Checking a proposed bound for the XXZ model on an open chain of three sites

Each site has a spin ½ with Pauli matrices X, Y, Z, and a string is a product of these. A bound on the lowest eigenvalue E₀ is claimed by adding the numbered lines. Is the proof sound, and is the claim true?
  (a) H = 2X₁X₂ + 2Y₁Y₂ + 2X₂X₃ + 2Y₂Y₃ + Z₁Z₂ + Z₂Z₃
    (1) 2X₁X₂ + 2Y₁Y₂ + Z₁Z₂ ≥ −3, as the strings commute, and their product keeps the three terms from all being negative
    (2) 2X₂X₃ ≥ −2
    (3) Z₂Z₃ ≥ −1
    (4) 2Y₂Y₃ ≥ −2
    Claim: E₀ ≥ −8
  (b) H = X₁X₂ + Y₁Y₂ + X₂X₃ + Y₂Y₃ + Z₁Z₂ + Z₂Z₃
    (1) X₁X₂ + Z₂Z₃ ≥ −1, as when one string is ±1 the rest have mean 0
    (2) Z₁Z₂ + Y₂Y₃ ≥ −√2, as these anticommute
    (3) Y₁Y₂ + X₂X₃ ≥ −1, as when one string is ±1 the rest have mean 0
    Claim: E₀ ≥ −2 − √2
  (c) H = −X₁X₂ − Y₁Y₂ − X₂X₃ − Y₂Y₃ + 3Z₁Z₂ + 3Z₂Z₃
    (1) −X₁X₂ + 3Z₂Z₃ ≥ −√10, as these anticommute
    (2) 3Z₁Z₂ − Y₂Y₃ ≥ −√10, as these anticommute
    (3) −Y₁Y₂ − X₂X₃ ≥ −√2, as these anticommute
    Claim: E₀ ≥ −√2 − 2√10
  (d) H = X₁X₂ + Y₁Y₂ + X₂X₃ + Y₂Y₃ + 2Z₁Z₂ + 2Z₂Z₃
    (1) X₂X₃ + Y₂Y₃ + 2Z₂Z₃ ≥ −2, as one term is frustrated
    (2) X₁X₂ ≥ −1
    (3) 2Z₁Z₂ ≥ −2
    (4) Y₁Y₂ ≥ −1
    Claim: E₀ ≥ −6

Proved bounds are rounded outwards (lower ones down, upper ones up). Percentages come from the rounded numbers as printed.

(a) Line by line:
(1) (X₁X₂)(Y₁Y₂) = −Z₁Z₂, so when the first two terms are negative the third is negative too. The least value is −5, not −3.
(2) (2X₂X₃)² = 4, so the minimum is −2.
(3) (Z₂Z₃)² = 1, so the minimum is −1.
(4) (2Y₂Y₃)² = 4, so the minimum is −2.
The left sides add up to H. With line (1) corrected, the argument proves only E₀ ≥ −5 − 2 − 1 − 2 = −10, against the claimed −8.

For an upper bound, take the state (unnormalized, with Z = 1 on ↑):
  3|↑↓↓⟩ − 5|↓↑↓⟩ + 3|↓↓↑⟩ on sites 1, 2 and 3, with ⟨X₁X₂⟩ = ⟨Y₁Y₂⟩ = ⟨X₂X₃⟩ = ⟨Y₂Y₃⟩ = −30/43, ⟨Z₁Z₂⟩ = ⟨Z₂Z₃⟩ = −25/43
This gives ⟨H⟩ = 2·(−30/43) + 2·(−30/43) + 2·(−30/43) + 2·(−30/43) − 25/43 − 25/43 = −290/43 ≤ −6.7441. That does not contradict the claim.

On any set of mutually anticommuting strings P, Σ⟨P⟩² ≤ 1, because the operator Σ⟨P⟩P has the mean Σ⟨P⟩² and squares to that same number. These inequalities can be added with weights. The weighted sets
  2 × {Y₁Y₂, X₂X₃}
  1 × {X₁X₂, Z₂Z₃}
  1 × {X₁X₂, Y₂Y₃}
  1 × {Y₂Y₃, Z₁Z₂}
add up to 2⟨X₁X₂⟩² + 2⟨Y₁Y₂⟩² + 2⟨X₂X₃⟩² + 2⟨Y₂Y₃⟩² + ⟨Z₁Z₂⟩² + ⟨Z₂Z₃⟩² ≤ 5. By Cauchy–Schwarz, with each squared coupling divided by its coefficient in that sum,
  ⟨H⟩² ≤ 5·(4/2 + 4/2 + 4/2 + 4/2 + 1 + 1) = 50,
so E₀ ≥ −5√2 ≥ −7.0711. The claim is true, though its proof was not sound.

Hence −7.0711 ≤ E₀ ≤ −6.7441, a gap of 4.8% of the trial energy's depth below the spectrum's mean (at 0). Numerically (uncertified) E₀ ≈ −6.7446, so the lower bound has over 99% of the slack.

(b) Line by line:
(1) (X₁X₂ + Z₂Z₃)² = 2, so the minimum is −√2, not −1. It is reached where no one string is ±1.
(2) (Z₁Z₂ + Y₂Y₃)² = 2, so the minimum is −√2.
(3) (Y₁Y₂ + X₂X₃)² = 2, so the minimum is −√2, not −1. It is reached where no one string is ±1.
The left sides add up to H. With lines (1) and (3) corrected, the argument proves only E₀ ≥ −√2 − √2 − √2 = −3√2 ≥ −4.2427, against the claimed −2 − √2 ≈ −3.4142.

For an upper bound, take the state:
  |↑↓↓⟩ − 2|↓↑↓⟩ + |↓↓↑⟩ on sites 1, 2 and 3, with ⟨X₁X₂⟩ = ⟨Y₁Y₂⟩ = ⟨Z₁Z₂⟩ = ⟨X₂X₃⟩ = ⟨Y₂Y₃⟩ = ⟨Z₂Z₃⟩ = −2/3
This gives ⟨H⟩ = −2/3 − 2/3 − 2/3 − 2/3 − 2/3 − 2/3 = −4. That is below the claimed bound, so the claim is false.

Hence −4.2427 ≤ E₀ ≤ −4, a gap of 6.1% of the trial energy's depth below the spectrum's mean (at 0). Numerically E₀ ≈ −4.0000, so the lower bound has all of the slack.

(c) Line by line:
(1) (−X₁X₂ + 3Z₂Z₃)² = 10, so the minimum is −√10.
(2) (3Z₁Z₂ − Y₂Y₃)² = 10, so the minimum is −√10.
(3) (−Y₁Y₂ − X₂X₃)² = 2, so the minimum is −√2.
The left sides add up to H. So the proof is sound, and E₀ ≥ −√2 − 2√10 ≥ −7.7388.

For an upper bound, take the state:
  2|↑↑↓⟩ + 7|↑↓↑⟩ − |↑↓↓⟩ + 2|↓↑↑⟩ − 4|↓↑↓⟩ − |↓↓↑⟩ on sites 1, 2 and 3, with ⟨X₁X₂⟩ = ⟨Y₁Y₂⟩ = ⟨X₂X₃⟩ = ⟨Y₂Y₃⟩ = 12/25, ⟨Z₁Z₂⟩ = ⟨Z₂Z₃⟩ = −13/15
This gives ⟨H⟩ = −12/25 − 12/25 − 12/25 − 12/25 + 3·(−13/15) + 3·(−13/15) = −7.12.

Hence −7.7388 ≤ E₀ ≤ −7.12, a gap of 8.7% of the trial energy's depth below the spectrum's mean (at 0). Numerically E₀ ≈ −7.1231, so the lower bound has over 99% of the slack.

(d) Line by line:
(1) (X₂X₃)(Y₂Y₃) = −Z₂Z₃, so when the first two terms are negative the third is negative too. The least value is −4, not −2.
(2) (X₁X₂)² = 1, so the minimum is −1.
(3) (2Z₁Z₂)² = 4, so the minimum is −2.
(4) (Y₁Y₂)² = 1, so the minimum is −1.
The left sides add up to H. With line (1) corrected, the argument proves only E₀ ≥ −4 − 1 − 2 − 1 = −8, against the claimed −6.

For an upper bound, take the state:
  |↑↓↓⟩ − 3|↓↑↓⟩ + |↓↓↑⟩ on sites 1, 2 and 3, with ⟨X₁X₂⟩ = ⟨Y₁Y₂⟩ = ⟨X₂X₃⟩ = ⟨Y₂Y₃⟩ = −6/11, ⟨Z₁Z₂⟩ = ⟨Z₂Z₃⟩ = −9/11
This gives ⟨H⟩ = −6/11 − 6/11 − 6/11 − 6/11 + 2·(−9/11) + 2·(−9/11) = −60/11 ≤ −5.4545. That does not contradict the claim.

The weighted sets
  1 × {X₂X₃, Z₁Z₂}
  1 × {X₁X₂, Z₂Z₃}
  1 × {Y₁Y₂, Z₂Z₃}
  1 × {Y₂Y₃, Z₁Z₂}
add up to ⟨X₁X₂⟩² + ⟨Y₁Y₂⟩² + ⟨X₂X₃⟩² + ⟨Y₂Y₃⟩² + 2⟨Z₁Z₂⟩² + 2⟨Z₂Z₃⟩² ≤ 4. By Cauchy–Schwarz,
  ⟨H⟩² ≤ 4·(1 + 1 + 1 + 1 + 4/2 + 4/2) = 32,
so E₀ ≥ −4√2 ≥ −5.6569. The claim is true, though its proof was not sound.

Hence −5.6569 ≤ E₀ ≤ −5.4545, a gap of 3.7% of the trial energy's depth below the spectrum's mean (at 0). Numerically E₀ ≈ −5.4641, so the lower bound has 95% of the slack.